Replacing the long-range repulsion in 1,4-dioxin by a short-range lower bound

The molecule is C₄H₄O₂, with the SMILES C1=COC=CO1. Its six heavy atoms, numbered in that order, have one π orbital each, and the six bonds are 1–2–3–4–5–6 and 1–6. The Hamiltonian is H = −t Σ hᵢⱼ + Σ εᵢnᵢ + U Σ nᵢ↑nᵢ↓ + Σ Vᵢⱼ(nᵢ − zᵢ)(nⱼ − zⱼ), where hᵢⱼ = Σσ (c†ᵢσ cⱼσ + h.c.) hops along a bond. Here t = 2.4 eV and U = 11.26 eV. The site energy εᵢ is −12 eV on oxygens 3 and 6, and 0 elsewhere. The core charge zᵢ is 2 on atoms 3 and 6, and 1 elsewhere. The geometry is idealized as flat, with bonds of 1.4 Å and regular rings. The last sum has each pair of atoms once. At r Å apart, Vᵢⱼ is Ohno's form U/√(1 + (Ur/14.4)²) rounded to 0.01 eV, which at the shortest distances gives 7.59 eV at 1.40 Å, 5.25 eV at 2.425 Å and 4.68 eV at 2.80 Å.

E₀ is the lowest energy of this finite Pariser–Parr–Pople model with eight π electrons. How much of the repulsion can a short-range model keep, while staying below it as an operator?

Bounds are rounded outwards (lower ones down, upper ones up), and the uniform repulsion W is rounded down. Errors come from the printed numbers.

Up to one-body terms the repulsion is ½Σᵢⱼ Vᵢⱼnᵢnⱼ, with Vᵢᵢ = U. Its rows for inequivalent atoms are:
atom 1: 11.26, 7.59, 5.25, 4.68, 5.25, 7.59
atom 3: 5.25, 7.59, 11.26, 7.59, 5.25, 4.68

Put xᵢ = nᵢ − ρᵢ, with ρ = (1.08, 1.08, 1.84, 1.08, 1.08, 1.84) rounded from the symmetry-averaged density of H's numerical ground state, so that Σxᵢ = 0; all eigenvalues below are on such neutral vectors. If V − W is positive semidefinite on them, dropping ½x·(V − W)x can only lower the energy. This is Onsager's argument, and it leaves the repulsion W and a one-body potential. The simpler model's ground state, tried in the full H, also gives an upper bound. A uniform on-site W can be as large as V's least eigenvalue, 1.900 eV, whose charge pattern is (0.41, −0.41, 0.41, −0.41, 0.41, −0.41). With W = 1.9 eV, the dropped term's mean in H's numerical ground state is spread over V's eigenvectors as follows.

eigenvalue v | ⟨x²⟩ along it | ½(v − 1.9)⟨x²⟩
1.900 | 0.5064 | 0.000
3.100 (2 modes together) | 0.8406 | 0.504
8.920 (2 modes together) | 0.3177 | 1.115

A small semidefinite program then chooses, for each of two ranges, a W that is positive semidefinite on neutral vectors and makes that mean nearly least, and V − W ⪰ 0 is checked exactly after rounding. The table has one entry of each symmetry class where some W isn't 0.

atom or pair | V | W on-site | W up to one bond
1 | 11.26 | 2.53 | 6.01
3 | 11.26 | 0.14 | 6.01
1–2 | 7.59 | 0 | 2.91
1–6 | 7.59 | 0 | 2.91

Each interacting model's energy is certified by Cholesky factorization in every spin sector, in about 0.03 s. The best determinant found gives −34.362 eV, which is 0.750 eV above the last row's upper bound. Errors are measured from that bound, as shares of this correlation energy.

W | largest eigenvalue of V − W | dropped term's mean in H's state | Σ⟨nᵢ↑nᵢ↓⟩ in the simpler model | E₀ ≥ | E₀ ≤ | lower bound's error
none (Hartree) | 8.92 | 3.201 | 2.80 | −39.136 | −34.061 | 537%
uniform on-site | 7.02 | 1.619 | 2.66 | −37.012 | −34.746 | 253%
on-site | 8.14 | 1.441 | 2.60 | −36.862 | −34.656 | 233%
up to one bond | 1.71 | 0.433 | 2.58 | −35.571 | −35.084 | 61%
all of V | 0.00 | 0.000 | 2.54 | −35.113 | −35.112 | –

Cutting V off in the fluctuations x, while keeping the one-body potential, isn't safe. Taking U alone or U and the bonds' Vᵢⱼ as W leaves least eigenvalues of −9.36 and −9.93 eV in V − W, and gives energies of about −30.798 and −35.098 eV, both above E₀.